OHe⁹⁺ at a bond length of 2.5, 5gσ state: a lower bound for an excited state, by cutting at its nodes

An electron moves around two fixed nuclei on the z axis: A, of charge 8, at z = −1.25, and B, of charge 2, at z = 1.25. Its distances are a from A and b from B. In atomic units, without the constant Coulomb energy between A and B,
  H = −∇²/2 + V, with V = −8/a − 2/b.
Use the prolate spheroidal coordinates λ = 2(a + b)/5 and μ = 2(a − b)/5, and let p = λ² − μ², so that λ ≥ 1, −1 ≤ μ ≤ 1 and V = 24μ/(5p) − 8λ/p. The eigenfunctions with angular momentum 0 about the axis can be taken to be a function of λ times a function of μ. E is the energy of the one with no nodes in λ and four nodes in μ, named here by its united-atom limit. Numerically, E ≈ −2.40082 (computed). The task is to prove E ≥ −2.404 without a basis set.

On functions of λ and μ, 3.125p(H + 2.404) acts as the sum of
  L = −(λ² − 1)∂²/∂λ² − 2λ∂/∂λ + 7.5125λ² − 25λ and
  M = −(1 − μ²)∂²/∂μ² + 2μ∂/∂μ + 15μ − 7.5125μ².
Let F be L's eigenvalue with no nodes, and G be M's with four nodes. If −2.404 is replaced by a higher energy, F + G falls, because p > 0, and it vanishes at E. So the claim is that F + G ≥ 0. Numerically F ≈ −17.5757 and G ≈ 17.5945, so the two lower bounds can afford to lose 0.0188 between them.

To bound an eigenvalue with n nodes, cut the range at any n points. Vanishing there is n conditions, so by the min–max principle the eigenvalue is at least the lowest of the pieces' own lowest eigenvalues, for functions that vanish at the cuts. Nothing is lost if the cuts are at the true nodes. By Barta's inequality, a piece's lowest eigenvalue is at least the infimum of w = Lφ/φ, or Mφ/φ, for any smooth φ that is positive inside it. Take φ to be exp(−S) times a factor that vanishes at the cuts, with separate coefficients in S on each piece. Each round works on one variable, and first tries moving its cuts, if any are free to move. If there are none, or that wins back too little of the loss, it adds a term instead. The terms to try are drawn at random from a short list, with some constants sized from the computed mean of λ. They are judged by the total over the pieces, since moving the cuts can share out a gain. Optimized values are only computed. The losses come from the printed numbers, as does the final percentage, which is rounded up.

λ needs no cut.
On λ ≥ 1, with φ = exp(−αλ),
  w = −α²(λ² − 1) + (2α − 25)λ + 7.5125λ².
The best choice is α ≈ 0.875, for which inf w ≈ −19.26.

First cut μ at the nodes of the united atom's spherical harmonic, μ = −0.86, −0.34, 0.34 and 0.86.
On −1 ≤ μ ≤ −0.86, with φ = (−0.86 − μ) exp(−αμ),
  w = −α²(1 − μ²) + (15 − 2α)μ − 7.5125μ² − 2α(1 − μ²)/(−0.86 − μ) − 2μ/(−0.86 − μ).
The best choice is α ≈ 3.23, for which inf w ≈ −1.8.
On −0.86 ≤ μ ≤ −0.34, with φ = (0.86 + μ)(−0.34 − μ) exp(−αμ),
  w = −α²(1 − μ²) + (15 − 2α)μ − 7.5125μ² − (−2 + 2.4μ + 6μ²)/((0.86 + μ)(−0.34 − μ)) + 2α(1 − μ²)(−1.2 − 2μ)/((0.86 + μ)(−0.34 − μ)).
The best choice is α ≈ 2.17, for which inf w ≈ 6.8.
On −0.34 ≤ μ ≤ 0.34, with φ = (0.34 + μ)(0.34 − μ) exp(−αμ),
  w = −α²(1 − μ²) + (15 − 2α)μ − 7.5125μ² − (6μ² − 2)/((0.34 + μ)(0.34 − μ)) − 4αμ(1 − μ²)/((0.34 + μ)(0.34 − μ)).
The best choice is α ≈ 0.321, for which inf w ≈ 17.2.
On 0.34 ≤ μ ≤ 0.86, with φ = (0.86 − μ)(μ − 0.34) exp(−αμ),
  w = −α²(1 − μ²) + (15 − 2α)μ − 7.5125μ² − (−2 − 2.4μ + 6μ²)/((0.86 − μ)(μ − 0.34)) + 2α(1 − μ²)(1.2 − 2μ)/((0.86 − μ)(μ − 0.34)).
The best choice is α ≈ −1.50, for which inf w ≈ 25.6.
On 0.86 ≤ μ ≤ 1, with φ = (μ − 0.86) exp(−αμ),
  w = −α²(1 − μ²) + (15 − 2α)μ − 7.5125μ² + 2α(1 − μ²)/(μ − 0.86) + 2μ/(μ − 0.86).
The best choice is α ≈ −2.78, for which inf w ≈ 27.0.

Round 1. The bounds lose 1.7 on F and 19 on G, so work on G. The lowest piece is −1 ≤ μ ≤ −0.86. A piece's level rises as it shrinks, so adjust the cuts numerically, towards equal bounds. Rounded, the new cuts are at μ = −0.9273, −0.6093, −0.0469 and 0.714, and inf w on the pieces is 16.59, 16.56, 16.57, 16.57 and 16.57.

Round 2. The bounds lose 1.7 on F and 1.0 on G, so work on F. The best S is about 0.9λ, for which w is −15.7, −18.0, −19.3, −10.1 and 56.8 at λ = 1, 1.3, 1.7, 2.9 and 5.1. Try another term in S:
  term | inf w
  1/λ | −17.940
  ln(1 + λ) | −18.044
  1/(3 + λ) | −17.990
  ln(3 + λ) | −18.539
  ln(λ) | −17.611
Keep ln(λ), so that S = αλ + β ln(λ).

Round 3. The bounds lose 0.035 on F and 1.0 on G, so work on G. An attempt to move the cuts gains little. The piece whose bound is furthest below its own computed level is −0.6093 ≤ μ ≤ −0.0469, where the best S is about μ, for which w is 79.6, 20.0, 16.6, 20.6 and 48.0 at μ = −0.58, −0.46, −0.33, −0.2 and −0.09. Try another term in S:
  term | inf w on each piece
  1/(2 − μ) | 16.90, 17.19, 18.58, 16.89, 16.67
  μ⁴ | 16.89, 17.01, 19.18, 16.73, 16.68
  ln(1 + μ²) | 16.75, 17.08, 18.49, 17.49, 16.65
  ln(2 − μ) | 16.90, 17.18, 18.75, 16.95, 16.68
  μ³ | 16.89, 17.07, 19.70, 16.86, 16.68
Keep μ³, which has the highest total, so that S = αμ + βμ³.

Round 4. The bounds lose 0.035 on F and 0.91 on G, so work on G. The lowest piece is 0.714 ≤ μ ≤ 1. A piece's level rises as it shrinks, so adjust the cuts numerically, towards equal bounds. Rounded, the new cuts are at μ = −0.928, −0.6126, −0.0184 and 0.7299, and inf w on the pieces is 17.27, 17.30, 17.29, 17.29 and 17.29.

Round 5. The bounds lose 0.035 on F and 0.32 on G, so work on G. An attempt to move the cuts gains little. The piece whose bound is furthest below its own computed level is −0.0184 ≤ μ ≤ 0.7299, where the best S is about −0.514μ + 0.18μ³, for which w is 49.10, 18.39, 17.35, 17.91 and 18.27 at μ = 0.02, 0.18, 0.36, 0.52 and 0.67. Try another term in S:
  term | inf w on each piece
  1/(2 − μ) | 17.299, 17.475, 17.319, 17.640, 17.312
  1/(2 + μ) | 17.298, 17.450, 17.351, 17.977, 17.316
  μ² | 17.299, 17.473, 17.315, 17.953, 17.316
  ln(1 + μ²) | 17.300, 17.480, 17.311, 17.940, 17.317
Keep 1/(2 + μ), which has the highest total, so that S = αμ + βμ³ + γ/(2 + μ).

Round 6. The bounds lose 0.035 on F and 0.30 on G, so work on G. The lowest piece is −1 ≤ μ ≤ −0.928. A piece's level rises as it shrinks, so adjust the cuts numerically, towards equal bounds. Rounded, the new cuts are at μ = −0.92844, −0.61422, −0.0239 and 0.73538, and inf w on the pieces is 17.542, 17.538, 17.541, 17.540 and 17.540.

Round 7. The bounds lose 0.035 on F and 0.057 on G, so work on G. An attempt to move the cuts gains little. The piece whose bound is furthest below its own computed level is −0.61422 ≤ μ ≤ −0.0239, where the best S is about 2.88158μ − 0.53μ³ + 5/(2 + μ), for which w is 25.240, 17.541, 17.667, 17.541 and 19.991 at μ = −0.58, −0.45, −0.32, −0.19 and −0.07. Try another term in S:
  term | inf w on each piece
  1/(2 − μ) | 17.544, 17.571, 17.727, 17.560, 17.541
  ln(2 + μ) | set aside, as the coefficients grow too large
  μ⁶ | 17.544, 17.565, 17.738, 17.558, 17.541
  μ⁴ | 17.544, 17.567, 17.693, 17.569, 17.541
  μ² | 17.544, 17.570, 17.715, 17.574, 17.541
Keep μ⁶, which has the highest total of the rest, so that S = αμ + βμ³ + γ/(2 + μ) + δμ⁶.

Round 8. The bounds lose 0.035 on F and 0.054 on G, so work on G. The lowest piece is 0.73538 ≤ μ ≤ 1. A piece's level rises as it shrinks, so adjust the cuts numerically, towards equal bounds. Rounded, the new cuts are at μ = −0.92851, −0.61451, −0.02207 and 0.73639, and inf w on the pieces is 17.5833, 17.5837, 17.5838, 17.5833 and 17.5835.

Round 9. The bounds lose 0.035 on F and 0.011 on G, so work on F. The best S is about 2.4882λ − 2.55 ln(λ), for which w is −17.611, −17.585, −17.607, −16.923 and −8.231 at λ = 1, 1.3, 1.7, 2.9 and 5.1. Try another term in S:
  term | inf w
  ln(3 + λ) | −17.5826
  ln(1 + λ) | −17.5810
  λ² | not tried, as it would send w to −∞ for large λ
  1/(1 + λ) | −17.5939
Keep ln(1 + λ), so that S = αλ + β ln(λ) + γ ln(1 + λ).

Round 10. The bounds lose 0.0053 on F and 0.011 on G, so work on G. An attempt to move the cuts gains little. The piece whose bound is furthest below its own computed level is −0.02207 ≤ μ ≤ 0.73639, where the best S is about 1.52555μ − 0.2825μ³ + 10.74/(2 + μ) + 0.06μ⁶, for which w is 19.405, 17.583, 17.596, 17.588 and 17.685 at μ = 0.02, 0.18, 0.36, 0.52 and 0.68. Try another term in S:
  term | inf w on each piece
  ln(2 − μ) | set aside, as the coefficients grow too large
  ln(2 + μ) | set aside, as the coefficients grow too large
  ln(1 + μ²) | 17.5835, 17.5909, 17.5853, 17.6060, 17.5836
Keep ln(1 + μ²), which has the highest total of the rest, so that S = αμ + βμ³ + γ/(2 + μ) + δμ⁶ + η ln(1 + μ²).

Round 11. The bounds lose 0.0053 on F and 0.011 on G, so work on G. The lowest piece is −1 ≤ μ ≤ −0.92851. A piece's level rises as it shrinks, so adjust the cuts numerically, towards equal bounds. Rounded, the new cuts are at μ = −0.92852, −0.61455, −0.02224 and 0.73658, and inf w on the pieces is 17.5891, 17.5934, 17.5922, 17.5917 and 17.5916.

The bounds are now about −17.5810 and 17.5891, whose sum is safely positive. So it is enough to prove F ≥ −17.585 and G ≥ 17.585. On each piece, try subsets of the terms, and keep the fewest that leave room for rounding. Round their coefficients one at a time, optimizing the rest again. With these rounded coefficients, each piece's inequality is one for a polynomial on an interval, and is proved by Bernstein subdivision:
  λ ≥ 1: φ = exp(−S) with S = 2.662λ − 2.2 ln(λ) − ln(1 + λ) gives w ≥ −17.585
  −1 ≤ μ ≤ −0.92852: φ = (−0.92852 − μ) exp(−S) with S = 77.62μ + 0.26μ⁶ + 70 ln(1 + μ²) gives w ≥ 17.585
  −0.92852 ≤ μ ≤ −0.61455: φ = (0.92852 + μ)(−0.61455 − μ) exp(−S) with S = 7.308μ − 0.18μ³ + 3.3 ln(1 + μ²) gives w ≥ 17.585
  −0.61455 ≤ μ ≤ −0.02224: φ = (0.61455 + μ)(−0.02224 − μ) exp(−S) with S = 3.05μ + 5.25/(2 + μ) + 1.14μ⁶ + 0.4 ln(1 + μ²) gives w ≥ 17.585
  −0.02224 ≤ μ ≤ 0.73658: φ = (0.02224 + μ)(0.73658 − μ) exp(−S) with S = 4.033μ − 0.357μ³ + 21/(2 + μ) − ln(1 + μ²) gives w ≥ 17.585
  0.73658 ≤ μ ≤ 1: φ = (μ − 0.73658) exp(−S) with S = −1.956μ + 11.7/(2 + μ) + 2 ln(1 + μ²) gives w ≥ 17.585
Hence F + G ≥ 0, and E ≥ −2.404, which is within 0.14% of the computed E.